Is there a gap in a qubit chain with the move 001 ↔ 100?

Each site of an infinite chain has the states |0⟩, |1⟩, and H = Σhᵢ, where hᵢ acts on 3 consecutive sites as P₁ + P₂, with orthogonal projectors on
P₁: 2|001⟩ − |100⟩
P₂: the span of |011⟩, |101⟩, |110⟩
Bound Δ, the infimum of the positive spectrum over all finite defects and domain walls between zero-energy states.

All bounds are rounded outwards (lower ones down, upper ones up). The percentage width comes from the printed bounds, as does the percentage after “at least”, which is rounded down.

The moves conserve the count N(1). Up to period 3, the repeating patterns on which no term acts are 0 and 1.

Upper bounds. H maps a finite defect in such patterns only to other shapes and positions of it, and any positive level among these is at least Δ (z is the Bloch phase per step, tried at ±1). A search of hundreds of defects for low levels gave these examples:
- …111 00 111… only hops, in steps of 1. On it 5H = 15 − 2z − 2z⁻¹. At z = 1 this is 11/5.
- …000 1 000… only hops, in steps of 2. On it 5H = 5 − 2z − 2z⁻¹. At z = 1 this is 1/5.

On 4 sites, h₁+h₂ splits the strings on which it acts into connected classes:
0001 0100 (and 1 more with this spectrum): [[4,−2], [−2,1]]/5, eigenvalues 0, 1
0011 1001 1100: [[9,−2,0], [−2,5,−2], [0,−2,6]]/5, eigenvalues 3/5, 7/5, 2
0101 (and 3 more with this spectrum): 1
0110 (and 2 more with this spectrum): 2

On 5 sites, h₁+h₂+h₃ has these classes:
00001 00100 10000: [[4,−2,0], [−2,5,−2], [0,−2,1]]/5, eigenvalues 0, 3/5, 7/5
00010 01000: [[4,−2], [−2,1]]/5, eigenvalues 0, 1
00011 01001 01100: [[9,−2,0], [−2,5,−2], [0,−2,11]]/5, characteristic polynomial 25x³ − 125x² + 191x − 83, eigenvalues 0.740, 1.91, 2.35
00101 10001 10100: [[9,−2,0], [−2,5,−2], [0,−2,6]]/5, eigenvalues 3/5, 7/5, 2
00110 10010 11000: [[14,−2,0], [−2,5,−2], [0,−2,6]]/5, characteristic polynomial 25x³ − 125x² + 176x − 68, eigenvalues 0.640, 1.47, 2.89
00111 10011 11001 11100: [[9,−2,0,0], [−2,10,−2,0], [0,−2,10,−2], [0,0,−2,6]]/5, characteristic polynomial (x − 1)(x − 2)(25x² − 100x + 92), eigenvalues 1, (10 − 2√2)/5, 2, (10 + 2√2)/5
01010 (and 2 more with this spectrum): 1
01011 (and 5 more with this spectrum): 2
01101 (and 2 more with this spectrum): 3

A short certificate, checked exactly, is M = 0.31{h₁,h₂} + 0.69{h₂,h₃} + {h₁,h₃} + ΣᵢΣ_P aᵢ(P) Pᵢ ≥ 0, where h = ΣP:
projector | a₁, a₂, a₃ | 1 − Σa
P₁ | 0.39, 0.01, 0.42 | 0.18
P₂ | 0.6, 0.2, 0.02 | 0.18
The anticommutators have total weight 1 at each distance up to 2, as in H², and farther terms commute and have products ≥ 0. So the translates of M add up to at most H² − 0.18H, and Δ ≥ 0.18. On each class of connected states on which a term acts, M is
00001 00100 10000: [[168,−244,80], [−244,358,−118], [80,−118,39]]/500, eigenvalues 0, 0.00283, 1.13
00010 01000: [[4,−2], [−2,1]]/500, eigenvalues 0, 1/100
00011 01001 01100: [[2830,−1252,276], [−1252,1397,−2248], [276,−2248,5450]]/2500, eigenvalues 0.00296, 1.22, 2.64
00101 10001 10100: [[966,−438,80], [−438,367,−324], [80,−324,542]]/500, eigenvalues 0.0188, 1.19, 2.54
00110 10010 11000: [[10020,−1948,124], [−1948,463,−382], [124,−382,1815]]/2500, eigenvalues 0.00508, 0.752, 4.16
00111 10011 11001 11100: [[2520,−1948,124,0], [−1948,4273,−1624,276], [124,−1624,7207,−2248], [0,276,−2248,1400]]/2500, eigenvalues 0.238, 0.475, 1.97, 3.48
01010: 1/5
01011 (and 1 more with this spectrum): 8/5
01101 (and 2 more with this spectrum): 241/50
01110 (and 1 more with this spectrum): 131/50
01111: 3/5
10111 (and 1 more with this spectrum): 71/50
11110: 1/50

Lower bounds. Let εₘ be the least nonzero level of m consecutive terms with open ends. Terms more than 2 apart commute, so their products are ≥ 0, and ‖h‖ ≤ 1. Squaring the block and adding its translates, as Knabe did, then gives Δ ≥ (mεₘ − 2²)/(m − 2), which no length below makes positive. More flexibly, a semidefinite program makes Σᵢⱼhᵢhⱼ/(m − |i − j|) − γΣhᵢ/m + Y⊗1 − 1⊗Y ≥ 0 on the block, where Y acts on the excited states of m − 1 terms, within each class of strings that they connect. Over all translates Y cancels and only distant products are missing, so H² ≥ γH and Δ ≥ γ.
m | largest matrix | εₘ ≥ | in the class of | unknowns in Y | γ | seconds
3 | 4 | 3/5 | 00001 | 15 | 0.199999 | 0.09
4 | 6 | 0.4655 | 000011 | – | not run | 0.03
5 | 10 | 0.4343 | 0000001 | – | not run | 0.07
6 | 15 | 0.3751 | 00000011 | – | not run | 0.08
7 | 21 | 0.3527 | 000000001 | – | not run | 0.2
8 | 35 | 0.3218 | 0000000011 | – | not run | 0.3
9 | 56 | 0.3071 | 00000000001 | – | not run | 0.5

What mattered at m = 3. Each version of that inequality is limited by a worst block state (uncertified), whose products at distance 0, 1, … add up to about the best γ, in units of its energy. With Y = 0 it has 50, ≈0, 50% of its energy on successive terms (averaged over degenerate states), whereas Y forces equal shares.
version | % of its energy in the leading parts of h | products by distance | γ
Y = 0 | P₁: 70, P₂: 30 | 1.000, ≈0, −1.200 | none
full | P₁: 100 | 1.000, ≈0, −0.800 | 0.199999

So 0.199999 ≤ Δ ≤ 1/5, a width of under 0.001% of the upper bound. The level ε₉ exceeds Δ by at least 53%.